A lower bound worked in full for HBC⁻ with C–B–H at 135°, (3e, 3o)

The model geometry is linear, with these bond lengths in Å: B–C 1.40; B–H 1.21. From there the angle C–B–H is set to 135°. H is the Coulomb Hamiltonian of 3 electrons in the 3 natural orbitals of a ²A′ CASSCF/cc-pVDZ solution, with 5 inner orbitals (5 a′) kept full.

Orbitals (Cs labels; main atomic weights):
1 (a″): π(B–C); C 2p 52%, B 2p 47%
2 (a′): in-plane π(B–C); B 2p 56%, C 2p 35%
3 (a″): π*(B–C); B 2p 50%, C 2p 48%

With E_pq = Σ_σ a†_pσ a_qσ, and leaving out the constant energy of the nuclei and inner orbitals, H = Σ h_pq E_pq + ½ Σ (pq|rs)(E_pq E_rs − δ_qr E_ps). The integrals below, rounded to whole millihartrees (mEh), define this finite model, whose lower bounds say nothing about the continuum. Those not related to them by permutation symmetry are zero.
h₁₁ = −809, h₂₂ = −787, h₃₃ = −543, h₁₃ = 60
(11|11) = 405, (22|22) = 388, (33|33) = 420, (11|22) = 356, (11|33) = 401, (22|33) = 360
(12|12) = 16, (13|13) = 113, (23|23) = 14
(11|13) = −47, (12|23) = 3, (13|22) = −12, (13|33) = −49

Enclose its lowest doublet energy E by a trial state and a certificate short enough to check.

Energy bounds are rounded outwards (lower ones down, upper ones up), and floors on eigenvalues and the certificate's constant are rounded down. Gaps come from the printed energies.

The determinant Φ with occupations |210⟩ has E₀ = 2h₁₁ + h₂₂ + (11|11) + 2(11|22) − (12|12) = −1304. These orthogonal functions have its spin:
E₃₁²Φ/2, with coupling to Φ (13|13) = 113, lies −2h₁₁ + 2h₃₃ − (11|11) + (33|33) − 2(11|22) + 2(22|33) + (12|12) − (23|23) = 557 above it
On Φ and these, H − E₀ has the lower triangle [0; 113, 557]. The coefficients 1, −0.2 give E ≤ −1304 − 22.92/1.04 ≤ −1326.03. Full CI, which is numerically exact, gives E ≤ −1326.141, so the correlation energy E₀ − E is 22.141 mEh.

On 3 electrons, H is a sum over pairs of K = (h + h′)/2 + v, where h and h′ act on the pair's two electrons and v is their repulsion. A doublet has on average 1.5 singlet and 1.5 triplet pairs. Each costs at least K's lowest eigenvalue for its spin (the D condition). The normalized pair 11 has 2×(−809)/2 + 405 = −404.0, and 12 has (−809 − 787)/2 + 356 ± 16. Here are K's blocks, as rounded lower triangles, each with a floor on its eigenvalues that was proved by exact elimination.
Singlet 11, 13, 22, 33: [−404.0; −24.0, −162.0; 16.0, 4.2, −399.0; 113.0, −26.9, 14.0, −123.0] ≥ −447.0
Singlet 12, 23: [−426.0; 21.0, −291.0] ≥ −429.2
Triplet 12, 23: [−458.0; −15.0, −319.0] ≥ −459.7
Triplet 13: −388.0
So E ≥ −1.5×447.0 − 1.5×459.7 ≥ −1360.1, a gap of 153% of the correlation energy.

Holes give the Q condition. The full shell has the Fock elements F₁₁ = −809 + 405 + 2×356 − 16 + 2×401 − 113 = 981, F₂₂ = −787 + 388 + 2×356 − 16 + 2×360 − 14 = 1003, F₃₃ = −543 + 420 + 2×401 − 113 + 2×360 − 14 = 1272 and F₁₃ = −63, and the energy tr(h + F) = 1117. Its 3 holes have −F for h and the same repulsion, and form 1.5 singlet and 1.5 triplet pairs.
Singlet 11, 13, 22, 33: [−576.0; −21.9, −612.5; 16.0, 4.2, −615.0; 113.0, −24.7, 14.0, −852.0] ≥ −893.6
Singlet 12, 23: [−620.0; 22.5, −763.5] ≥ −767.0
Triplet 12, 23: [−652.0; −16.5, −791.5] ≥ −793.5
Triplet 13: −838.5
So E ≥ 1117 − 1.5×893.6 − 1.5×838.5 ≥ −1481.2, a gap of 700%.

Subtracting squares first does better. Let γ_pq = ⟨E_pq⟩ and Γ_pq,rs = Σ_στ ⟨a†_pσ a†_qτ a_sτ a_rσ⟩ = Γ_qp,sr = Γ_rs,pq in a real state, so that ⟨H⟩ = Σ h_pq γ_pq + ½ Σ (pr|qs) Γ_pq,rs. ‖B‖² is ⟨B†B⟩ summed over any spin components, P†_pq = a†_p↑a†_q↓ + a†_q↑a†_p↓ (one term if p = q), and σ_pq = a†_p σ a_q with Pauli's matrices.
s₁ = ‖σ₁₃ − 0.2σ₃₁ + 0.15σ₁₁ − 0.02σ₂₂‖² = 0.1875γ₁₁ + 0.0012γ₂₂ + 3γ₃₃ + 0.9γ₁₃ − 0.0675Γ₁₁,₁₁ + 0.006Γ₁₂,₁₂ + 0.012Γ₁₂,₂₁ − 2.08Γ₁₃,₁₃ − 1.04Γ₁₃,₃₁ − 0.0012Γ₂₂,₂₂ − 0.72Γ₁₁,₁₃ + 1.2Γ₁₁,₃₃ + 0.064Γ₁₂,₂₃ + 0.032Γ₁₂,₃₂
s₂ = ‖P†₁₁ + 0.2P†₃₃ + 0.19P†₂₂‖² = 1.0761 − γ₁₁ − 0.0361γ₂₂ − 0.04γ₃₃ + 0.5Γ₁₁,₁₁ + 0.01805Γ₂₂,₂₂ + 0.02Γ₃₃,₃₃ + 0.19Γ₁₁,₂₂ + 0.2Γ₁₁,₃₃ + 0.038Γ₂₂,₃₃
s₃ = ‖σ₁₁ − 0.15σ₁₃ − 0.07σ₂₂ + 0.03σ₃₁‖² = 3.0027γ₁₁ + 0.0147γ₂₂ + 0.0675γ₃₃ − 0.9γ₁₃ − 3Γ₁₁,₁₁ + 0.14Γ₁₂,₁₂ + 0.28Γ₁₂,₂₁ − 0.0468Γ₁₃,₁₃ − 0.0234Γ₁₃,₃₁ − 0.0147Γ₂₂,₂₂ + 0.72Γ₁₁,₁₃ + 0.027Γ₁₁,₃₃ − 0.0336Γ₁₂,₂₃ − 0.0168Γ₁₂,₃₂

In ⟨H⟩ − 73s₁ − 74.5s₂ − 2.7s₃, these coefficients change:
constant: −1.0761×74.5 ≥ −80.17
γ₁₁: −809 − 0.1875×73 + 74.5 − 3.0027×2.7 ≈ −756.29
γ₂₂: −787 − 0.0012×73 + 0.0361×74.5 − 0.0147×2.7 ≈ −784.44
γ₃₃: −543 − 3×73 + 0.04×74.5 − 0.0675×2.7 ≈ −759.2
γ₁₃: 120 − 0.9×73 + 0.9×2.7 = 56.73
Γ₁₁,₁₁: 202.5 + 0.0675×73 − 0.5×74.5 + 3×2.7 ≈ 178.28
Γ₁₂,₁₂: 356 − 0.006×73 − 0.14×2.7 ≈ 355.18
Γ₁₂,₂₁: 16 − 0.012×73 − 0.28×2.7 ≈ 14.37
Γ₁₃,₁₃: 401 + 2.08×73 + 0.0468×2.7 ≈ 552.97
Γ₁₃,₃₁: 113 + 1.04×73 + 0.0234×2.7 ≈ 188.98
Γ₂₂,₂₂: 194 + 0.0012×73 − 0.01805×74.5 + 0.0147×2.7 ≈ 192.78
Γ₃₃,₃₃: 210 − 0.02×74.5 = 208.51
Γ₁₁,₁₃: −94 + 0.72×73 − 0.72×2.7 ≈ −43.38
Γ₁₁,₂₂: 16 − 0.19×74.5 ≈ 1.85
Γ₁₁,₃₃: 113 − 1.2×73 − 0.2×74.5 − 0.027×2.7 ≈ 10.43
Γ₁₂,₂₃: 6 − 0.064×73 + 0.0336×2.7 ≈ 1.42
Γ₁₂,₃₂: −24 − 0.032×73 + 0.0168×2.7 ≈ −26.29
Γ₂₂,₃₃: 14 − 0.038×74.5 ≈ 11.17
Sharing each, unrounded, among its equal moments gives new integrals, and a new K.
Singlet 11, 13, 22, 33: [−399.74; −10.62, −15.80; 1.85, 4.24, −398.87; 10.43, −49.24, 11.17, −342.18] ≥ −401.60
Singlet 12, 23: [−400.81; 1.75, −397.82] ≥ −401.62
Triplet 12, 23: [−429.55; −0.33, −425.82] ≥ −429.58
Triplet 13: at least −393.77
So E ≥ −80.17 − 1.5×401.62 − 1.5×429.58 = −1326.97, a gap of 3.7%, and with the short trial state −1326.97 ≤ E ≤ −1326.03.

What each square buys, with the weights optimized afresh each time:
square | E ≥ with those up to it | E ≥ with all but it
s₁ | −1341.1 | −1347.9
s₂ | −1329.7 | −1341.1
s₃ | −1326.9 | −1329.7

A semidefinite program over all squares of aa, a†a† and a†a (DQG) certifies −1326.167 (a gap of 0.12%, in 0.02 s). Adding T1 and T2′, the sums of two squares of cubic operators whose three-electron terms cancel, gives −1326.142 (exact but for rounding).